Handy–Bessis bounds for the well 0.25x⁶ + 2x³

A particle on the whole line has H = p² + V, with V = 0.25x⁶ + 2x³ and ħ = 2m = 1. Bound the lowest level, E₀.

Bounds, including derived ones, are rounded outwards (lower ones down, upper ones up). Widths come from the printed numbers.

The lowest state has no node, so μₜ = ∫xᵗψ dx are the moments of a positive measure. For a test function h, (H − E)h = R with
  R = −h″ + (0.25x⁶ + 2x³ − E)h.
At E = E₀, ∫Rψ dx = 0. Taking h = xᵗ gives
  0.25μₜ₊₆ + 2μₜ₊₃ − Eμₜ − t(t − 1)μₜ₋₂ = 0
With μ₀ = 1, in terms of E, μ₁, μ₂, μ₃, μ₄ and μ₅,
  μ₆ = 4E − 8μ₃
  μ₇ = 4Eμ₁ − 8μ₄
  μ₈ = 8 + 4Eμ₂ − 8μ₅
  μ₉ = −32E + 24μ₁ + 64μ₃ + 4Eμ₃

Their Hankel matrix must be positive. For instance,
  μ₄μ₆ − μ₅² = 4Eμ₄ − 8μ₃μ₄ − μ₅² ≥ 0
  μ₆μ₈ − μ₇² = 32E + 16E²μ₂ − 64μ₃ − 32Eμ₅ − 16E²μ₁² + 64Eμ₁μ₄ − 32Eμ₂μ₃ + 64μ₃μ₅ − 64μ₄² ≥ 0
Where that fails, some h has R > 0, which the integral above forbids at E₀. At E = −2,
  h = x⁶ + 2x⁵ − 5x⁴ − 4x³ + 14x² + 4x + 17
  h″ = 30x⁴ + 40x³ − 60x² − 24x + 28
  R = 0.25x¹² + 0.5x¹¹ − 1.25x¹⁰ + x⁹ + 7.5x⁸ − 9x⁷ − 1.75x⁶ + 32x⁵ − 32x⁴ − 14x³ + 88x² + 32x + 6
R is positive, with minimum 2.4 at x ≈ −1.56. As h > 0 too, the local energy E + R/h exceeds E, and E₀ > −2 (Barta).
At E = 0.2,
  h = x⁸ + 4x⁷ − 4x⁶ − 20x⁵ + 14x⁴ + 10x³ − 20x² + 100x − 40
  h″ = 56x⁶ + 168x⁵ − 120x⁴ − 400x³ + 168x² + 60x − 40
  R = 0.25x¹⁴ + x¹³ − x¹² − 3x¹¹ + 11.5x¹⁰ − 5.5x⁹ − 45.2x⁸ + 52.2x⁷ − 45.2x⁶ − 204x⁵ + 317.2x⁴ + 318x³ − 164x² − 80x + 48
R is positive, with minimum 9.1 at x ≈ −2.01. Here h changes sign at x ≈ −2.24 and 0.427. Kept only where h < 0, so that hR < 0, the test function is a trial state of energy below E, so E₀ < 0.2.
The table has the best bounds found as more moments are used, each with an exactly checked h. Diagonalization guides the search for E. The interval's width is relative to the first excitation energy, E₁ − E₀ ≈ 2.78.

moments up to | matrix size | E₀ | width | seconds
x⁶ | 4 | ≥ −4.1 | — | 0.02
x⁸ | 5 | ≥ −4.1 | — | 0.02
x¹⁰ | 6 | ≥ −3.0 | — | 0.02
x¹² | 7 | [−1.8, 0.9] | 0.97 | 0.03
x¹⁴ | 8 | [−1.8, −0.1] | 0.61 | 0.03
x¹⁶ | 9 | [−1.38, −0.59] | 0.28 | 0.04
x²⁰ | 11 | [−1.04, −0.85] | 0.068 | 0.06
x²⁴ | 13 | [−0.948, −0.912] | 0.013 | 0.08
x²⁸ | 15 | [−0.9421, −0.9357] | 0.0023 | 0.1
x³² | 17 | [−0.9383, −0.9371] | 4.3×10⁻⁴ | 0.2
x⁴⁰ | 21 | [−0.937746, −0.937716] | 1.1×10⁻⁵ | 0.4

Any positive factor may multiply both the measure and the test function, which changes the recursion. With moments up to x²⁰, and factors scaled to the diagonalized state's size:

factor | E₀ | width
exp(−0.06x²) | [−1.02, −0.85] | 0.061
exp(−0.16x²) | [−0.981, −0.84] | 0.051
exp(−0.4x²) | [−0.978, −0.87] | 0.039
exp(−0.013x⁴) | [−0.979, −0.87] | 0.039
exp(−0.03x⁴) | [−0.949, −0.905] | 0.016
exp(−0.08x⁴) | [−0.9392, −0.9368] | 8.6×10⁻⁴

With the factor exp(−0.08x⁴),
  R = −h″ + 0.64x³h′ + (0.1476x⁶ + 2x³ + 0.96x² − E)h
  0.1476μₜ₊₆ + 2μₜ₊₃ + 0.32(2t + 3)μₜ₊₂ − Eμₜ − t(t − 1)μₜ₋₂ = 0
At E = −0.99,
  h = x⁸ + 2x⁷ − 7x⁶ − 3x⁵ + 17x⁴ − 13x³ + 40x² − 103x + 97
  h′ = 8x⁷ + 14x⁶ − 42x⁵ − 15x⁴ + 68x³ − 39x² + 80x − 103
  h″ = 56x⁶ + 84x⁵ − 210x⁴ − 60x³ + 204x² − 78x + 80
  R = 0.1476x¹⁴ + 0.2952x¹³ − 1.0332x¹² + 1.5572x¹¹ + 12.5892x¹⁰ − 5.0388x⁹ − 32.706x⁸ + 8.2972x⁷ − 14.7728x⁶ − 44.41x⁵ + 110.43x⁴ + 76.33x³ − 71.28x² − 23.97x + 16.03
R is positive, with minimum 0.99 at x ≈ −0.789. Also h > 0, so E₀ > −0.99.
At E = −0.8,
  h = x⁶ − x⁵ − 3x⁴ + 5x³ − 10x² + 28x − 22
  h′ = 6x⁵ − 5x⁴ − 12x³ + 15x² − 20x + 28
  h″ = 30x⁴ − 20x³ − 36x² + 30x − 20
  R = 0.1476x¹² − 0.1476x¹¹ − 0.4428x¹⁰ + 2.738x⁹ + 1.324x⁸ − 6.0272x⁷ − 3.0072x⁶ − 6.4x⁵ + 1.2x⁴ + 24.8x³ + 6.88x² − 7.6x + 2.4
R is positive, with minimum 0.65 at x ≈ −1.13. Here h changes sign at x ≈ −2.52 and 1.19, so E₀ < −0.8.

moments up to | E₀ with this factor | width | seconds
x⁶ | ≥ −3.6 | — | 0.01
x⁸ | [−1.7, 2.6] | 1.5 | 0.02
x¹⁰ | [−1.6, −0.2] | 0.50 | 0.02
x¹² | [−1.25, −0.84] | 0.15 | 0.03
x¹⁴ | [−0.975, −0.85] | 0.045 | 0.04
x¹⁶ | [−0.945, −0.913] | 0.012 | 0.04
x²⁰ | [−0.9392, −0.9368] | 8.6×10⁻⁴ | 0.07
x²⁴ | [−0.937759, −0.93765] | 3.9×10⁻⁵ | 0.1
x²⁸ | [−0.9377267, −0.937719] | 2.8×10⁻⁶ | 0.2
x³² | [−0.93772445, −0.93772423] | 7.9×10⁻⁸ | 0.2

Let E* be the lowest level for V = 0.25x⁶ + x³. With test functions exp(−0.08x⁴) h,
  R = −h″ + 0.64x³h′ + (0.1476x⁶ + x³ + 0.96x² − E)h
  0.1476μₜ₊₆ + μₜ₊₃ + 0.32(2t + 3)μₜ₊₂ − Eμₜ − t(t − 1)μₜ₋₂ = 0
  μ₆ = (2500E − 2400μ₂ − 2500μ₃)/369
  μ₇ = (2500Eμ₁ − 4000μ₃ − 2500μ₄)/369
  μ₈ = (5000 + 2500Eμ₂ − 5600μ₄ − 2500μ₅)/369
At E = 0.3,
  h = x⁶ + 20x⁴ + 100x³ − 260x² − 700x + 1600
  h′ = 6x⁵ + 80x³ + 300x² − 520x − 700
  h″ = 30x⁴ + 240x² + 600x − 520
  R = 0.1476x¹² + 2.952x¹⁰ + 15.76x⁹ − 33.576x⁸ − 83.32x⁷ + 406.26x⁶ + 28x⁵ − 1318.4x⁴ + 450x³ + 1374x² − 390x + 40
R is positive, with minimum 13 at x ≈ 0.138. Also h > 0, so E* > 0.3.
At E = 0.65,
  h = x⁶ − 7x⁴ − 10x³ + 40x² + 70x − 154
  h′ = 6x⁵ − 28x³ − 30x² + 80x + 70
  h″ = 30x⁴ − 84x² − 60x + 80
  R = 0.1476x¹² − 1.0332x¹⁰ − 0.476x⁹ + 10.704x⁸ + 3.332x⁷ − 58.0204x⁶ + 11.2x⁵ + 134.15x⁴ − 35.5x³ − 89.84x² + 14.5x + 20.1
R is positive, with minimum 0.62 at x ≈ −0.604. Here h changes sign at x ≈ −2.39 and 1.74, so E* < 0.65.
Moments up to x³² put E* in [0.51724320, 0.5172443], and E* − E₀ in [1.45496743, 1.45496875].